Random isotopes in a harmonic dimerized chain: the zero-point energy

Atoms of mass 1 on the infinite dimerized chain (odd and even bonds alternate) have one displacement x each. A site has 1 odd bond and 1 even bond. A bond costs ½K(x_i − x_j)², with K = 2 (odd) and 1 (even), and each site has a tether x². Independently, with probability 1/2, each atom has its mass multiplied by 4.
Bound the quantum ground-state energy per atom, e, with ħ = 1.

Bounds and ranges, including those in percent, are rounded outwards (lower ends down, upper ends up). Gaps and other percentages come from the printed bounds.

Let ξ = 1 or 1/4 be the factor on an atom's inverse mass, so that ξ_k = ⟨ξᵏ⟩ = 5/8, 17/32, 65/128, 257/512, 1025/2048. With D the force-constant matrix in mass-weighted coordinates, e = ½ tr √D per atom. This is 1.087323 to 1.087324 if every ξ = 1, and 0.543661 to 0.543662 if every ξ = 1/4. It is jointly concave in the ξ's and, as a trace norm, jointly convex in their square roots. By Jensen's inequality, the uniform crystal with ξ = 5/8 gives e ≤ 0.8597, and that with ξ = 9/16 = ⟨√ξ⟩² gives e ≥ 0.8154. The latter is also the energy of two pure domains, up to rounding.

At most μ₀ = 1 mode per atom can have ω > 0. The moments μ_k = tr Dᵏ per atom are sums over closed walks on the atoms. Staying has the weight 5/m, and stepping along a bond −K/m. Using one atom j times brings a factor ξ_j:
μ₁ = 5ξ₁ = 25/8
μ₂ = 25ξ₂ + 5ξ₁² = 975/64
μ₃ = 125ξ₃ + 75ξ₁ξ₂ = 22625/256
μ₄ = 625ξ₄ + 500ξ₁ξ₃ + 267ξ₂² + 16ξ₁²ξ₂ = 564313/1024
μ₅ = 3125ξ₅ + 3125ξ₁ξ₄ + 3550ξ₂ξ₃ + 200ξ₁²ξ₃ + 200ξ₁ξ₂² = 14651625/4096

Now 2e sums ω over the modes, and μ_k sums ω²ᵏ. By Hölder's inequality, e ≤ ½√(μ₀μ₁) ≤ 0.8839 and e ≥ ½√(μ₁³/μ₂) ≥ 0.7076. Polynomials that are nonnegative for ω ≥ 0 and have no odd power beyond ω, summed over the modes, do better:
(ω − 1)²(ω − 2.5)²(ω² + 7ω + 14.75) = ω⁶ − 17ω⁴ + 138.1875ω² − 214.375ω + 92.1875 ≥ 0, so 428.75e ≤ 92.1875μ₀ + 138.1875μ₁ − 17μ₂ + μ₃, or e ≤ 0.8243.
ω(ω − 1.5)²(ω − 2.5)²(316ω³ + 2528ω² + 7201ω + 7680) = 316ω⁸ − 5597ω⁶ + 36387.25ω⁴ − 129135.9375ω² + 108000ω ≥ 0, so 216000e ≥ 129135.9375μ₁ − 36387.25μ₂ + 5597μ₃ − 316μ₄, or e ≥ 0.7857.

Such polynomials with n double roots need the moments up to μ_2n, and the best roots are Gauss nodes. The moments are exact, from an expansion in the fluctuations of ξ with the listed number of terms.
n | μ_2n/μ_(2n−1) | terms | e ≥ | e ≤ | gap/upper bound | seconds from n − 1 to n
2 | 6.24 | 106 | 0.786 | 0.823 | 4.5% | 0.002
3 | 6.67 | 290 | 0.8089 | 0.8180 | 1.1% | 0.002
4 | 6.93 | 726 | 0.81464 | 0.81703 | 0.29% | 0.005
5 | 7.10 | 1664 | 0.81607 | 0.81688 | 0.099% | 0.006
6 | 7.21 | 3712 | 0.816610 | 0.816830 | 0.027% | 0.01
8 | 7.35 | 16872 | 0.816790 | 0.816817 | 0.0033% | 0.06
9 | 7.39 | 35040 | 0.816809 | 0.816816 | 0.00086% | 0.1
In all, 0.816809 ≤ e ≤ 0.816816.

The random mixture lies 0.161% to 0.163% above two pure domains, so zero-point motion strictly favours demixing. At other probabilities, with n = 14:
probability | μ₁ | μ₂ | e ≥ | e ≤ | excess over domains
0.1 | 4.625 | 26.934375 | 1.033436 | 1.033437 | 0.046% to 0.047%
0.25 | 4.0625 | 22.441 | 0.952404 | 0.952405 | 0.104% to 0.105%
0.75 | 2.1875 | 8.3789 | 0.680565 | 0.680566 | 0.145% to 0.146%
0.9 | 1.625 | 4.434375 | 0.598500 | 0.598501 | 0.078% to 0.080%